Bounds on ground-state correlations in the spinless t–V model on a chain with triangles, four-rings and four sites per cell at n = 1/2

Spinless fermions move on an infinite one-dimensional lattice with sites A, B, C and D in each cell. Each cell's bonds, with the far end's cell offset in brackets, are of four types:
  α: A–B, A–B(1)
  β: B–C
  γ: B–D, D–B(1)
  δ: D–D(1)
Coordination numbers are 2 for A, 5 for B, 1 for C, and 4 for D.

  H = Σ_bonds [−t T_ij + V q_i q_j],

with T_ij = c†_i c_j + h.c. and q_i = n_i − ½. Here t = 1 and V = 3. There are n = 1/2 fermions per site, or 2 per cell, and e is the ground-state energy per site. What can be proved about ⟨q(A0) q(B0)⟩ and ⟨q(D0)⟩ and about other local means, in any ground state averaged over the translations and point symmetries of H? Sites are named by position, so B1 is site B of cell 1.

Bounds and proved ranges are rounded outwards (lower ends down, upper ends up), and a tiny safety margin can shift even round values. Percentages and ratios come from the printed numbers.

The state's expectation values (moments) have the given density, and obey four more kinds of constraint. Minimizing and maximizing a mean over all symmetric moments that do so is a semidefinite program, whose dual certifies the range.

Positivity: ⟨O†O⟩ ≥ 0 for every O on one bond, and for all linear combinations of the following. Operators are taken from windows: those of radius 0 to 2, counted in bonds, around the sites B0 D0 hold 2, 8 and 14 sites. The largest supplies c_i. That of radius 1 supplies n_i; c†_i c_j; c_i c_j; q_i c_j; q_i c_l. Here a pair i, j is a bond; l is two bonds from i. Adjoints are included. Positivity is also imposed for all O on the sites A0 D0 B1 C1 D1. These involve 682 moments and give e ≥ −1.118.

Energy: a ground state lies below every trial state. Uncorrelated sites, filled at random, have energy 0. A Hartree–Fock state in a quadrupled cell (densities that differ by up to 0.88 on equivalent sites) gives e ≤ −0.963. Matrix-product states of bond dimension 16 and 100 give e ≤ −0.990 and −0.991. So the moments' energy is held below −0.991.

Stationarity: ⟨[H, O]⟩ = 0 for every number-conserving O. A search among O of low degree gave 24 independent equations with no new moments, raising the bound to −1.117. Of six simple examples, the three most violated without stationarity follow.
O = q_k c†_i c_j − h.c., with i = B1, j = A1, k = C1, gives after merging equivalent terms
  0.75⟨T(A1,B1)⟩ − 2⟨q(A1) q(C1)⟩ + 2⟨q(B1) q(C1)⟩ − ⟨q(B1) T(A1,C1)⟩ − ⟨q(C1) T(A1,D1)⟩ + ⟨q(C1) T(B1,B2)⟩ − ⟨q(C1) T(A0,A1)⟩ − ⟨q(C1) T(D0,A1)⟩ + 3⟨q(C1) q(D1) T(A1,B1)⟩ − 3⟨q(C1) q(B2) T(A1,B1)⟩ + 3⟨q(A0) q(C1) T(A1,B1)⟩ + 3⟨q(D0) q(C1) T(A1,B1)⟩ = 0.
From the best trial state's unrounded means these terms are about 0.2826, −0.1339, −0.3212, 0.0927, 0.0050, 0.0216, −0.0084, −0.0150, 0.0308, 0.0252, 0.0146 and 0.0057, with sum −0.0003. Without stationarity, the moments found at the lowest and highest ⟨q(A0) q(B0)⟩ make it −0.72 and 0.16.
O = q_k c†_i c_j − h.c., with i = B1, j = D1, k = A1, gives after merging equivalent terms
  2⟨q(A1) q(B1)⟩ − 2⟨q(A1) q(D1)⟩ + 0.75⟨T(B1,D1)⟩ − ⟨q(B1) T(A1,D1)⟩ − ⟨q(A1) T(C1,D1)⟩ + ⟨q(A1) T(B1,B2)⟩ + ⟨q(A1) T(B1,D2)⟩ − ⟨q(A1) T(D1,D2)⟩ − ⟨q(A1) T(A0,D1)⟩ + ⟨q(A0) T(B1,D1)⟩ + 3⟨q(A1) q(C1) T(B1,D1)⟩ − 3⟨q(A1) q(B1) T(D1,B2)⟩ + ⟨T(A1,B1) T(D1,B2)⟩ − 3⟨q(A1) q(D2) T(B1,D1)⟩ + 3⟨q(A0) q(A1) T(B1,D1)⟩ = 0.
Without stationarity, the moments found at the lowest and highest ⟨q(A0) q(B0)⟩ make it −0.47 and 0.20.
O = q_k c†_i c_j − h.c., with i = B1, j = D1, k = C1, gives after merging equivalent terms
  2⟨q(B1) q(C1)⟩ + 0.75⟨T(B1,D1)⟩ − 2⟨q(C1) q(D1)⟩ − ⟨q(C1) T(A1,D1)⟩ − ⟨q(B1) T(C1,D1)⟩ + ⟨q(C1) T(B1,D1)⟩ + ⟨q(C1) T(B1,B2)⟩ + ⟨q(C1) T(B1,D2)⟩ − ⟨q(C1) T(A0,D1)⟩ − ⟨q(C1) T(D0,D1)⟩ + 3⟨q(A1) q(C1) T(B1,D1)⟩ − 3⟨q(C1) q(B2) T(B1,D1)⟩ − 3⟨q(C1) q(D2) T(B1,D1)⟩ + 3⟨q(A0) q(C1) T(B1,D1)⟩ = 0.
From the best trial state's unrounded means these terms are about −0.32118, 0.15518, −0.05432, 0.00500, 0.05578, 0.01752, 0.02161, 0.02535, −0.01499, −0.00544, 0.03813, 0.00720, 0.04416 and 0.01893, with sum −0.00707. Without stationarity, the moments found at the lowest and highest ⟨q(A0) q(B0)⟩ make it −0.43 and 0.15.

Stability: the state is a ground state of H − μN for some chemical potential μ, so ⟨O†[H − μN, O]⟩ ≥ 0. This is imposed for linear combinations of one-site operators from the window of radius 1. Since μ is unknown, they have to conserve N. For Hermitian O it is the sum rule ⟨[O, [H, O]]⟩ ≥ 0:
  O = q(A0) gives 2⟨T(A0,B0)⟩ ≥ 0.

The table has the proved ranges as constraints are added, and then as some are weakened again.
constraints | ⟨q(A0) q(B0)⟩ | ⟨q(D0)⟩ | seconds
single bonds and energy | −0.250 to 0.250 | −0.469 to 0.469 | 0.1
positivity and energy | −0.247 to −0.052 | −0.233 to 0.207 | 2
+ stationarity | −0.224 to −0.057 | −0.208 to 0.192 | 2
+ stability | −0.224 to −0.057 | −0.208 to 0.192 | 2
all four, with the mean-field ceiling −0.963 | −0.228 to −0.037 | −0.225 to 0.213 | 2
no energy ceiling | −0.250 to 0.250 | −0.492 to 0.493 | 2
no energy ceiling and no stability | −0.250 to 0.250 | −0.496 to 0.496 | 2
For ⟨q(A0) q(B0)⟩, stationarity narrows the range by 14%. With no ceiling it is 3.0 times as wide. For ⟨q(D0)⟩, stationarity narrows the range by 9.1%. With no ceiling it is 2.5 times as wide.

With all constraints, the proved ranges are these, beside uncertified values.
mean | bonds apart | proved range | best trial state | mean field
⟨q(D0)⟩ | 0 | −0.208 to 0.192 | −0.009 | −0.017
⟨q(C0)⟩ | 0 | −0.241 to 0.253 | −0.005 | 0.023
⟨q(B0)⟩ | 0 | −0.241 to 0.219 | −0.013 | −0.012
⟨q(A0)⟩ | 0 | −0.276 to 0.313 | 0.026 | 0.007
⟨T(B0,C0)⟩ | 1 | −0.001 to 0.792 | 0.577 | 0.617
⟨T(B0,D0)⟩ | 1 | 0.003 to 0.392 | 0.207 | 0.204
⟨T(D0,D1)⟩ | 1 | 0.004 to 0.658 | 0.520 | 0.484
⟨T(A0,B0)⟩ | 1 | 0.065 to 0.561 | 0.377 | 0.342
⟨T(B0,D1)⟩ | 2 | −0.305 to 0.264 | −0.045 | −0.033
⟨q(A0) q(B0)⟩ | 1 | −0.224 to −0.057 | −0.104 | −0.097
⟨q(D0) q(D1)⟩ | 1 | −0.239 to 0.145 | −0.116 | −0.116
⟨q(B0) q(C0)⟩ | 1 | −0.231 to −0.016 | −0.161 | −0.181
⟨q(B0) q(D0)⟩ | 1 | −0.183 to 0.030 | −0.041 | −0.032
⟨q(A0) q(D0)⟩ | 2 | −0.118 to 0.194 | 0.034 | 0.047
⟨q(D0) q(D2)⟩ | 2 | −0.204 to 0.241 | 0.031 | 0.030
⟨q(B0) q(B1)⟩ | 2 | −0.088 to 0.215 | 0.020 | −0.0003

The ranges exclude none of the mean-field values. The energy itself is known to 13% of the 0.991 gained over the uncorrelated sites: −1.117 ≤ e ≤ −0.991.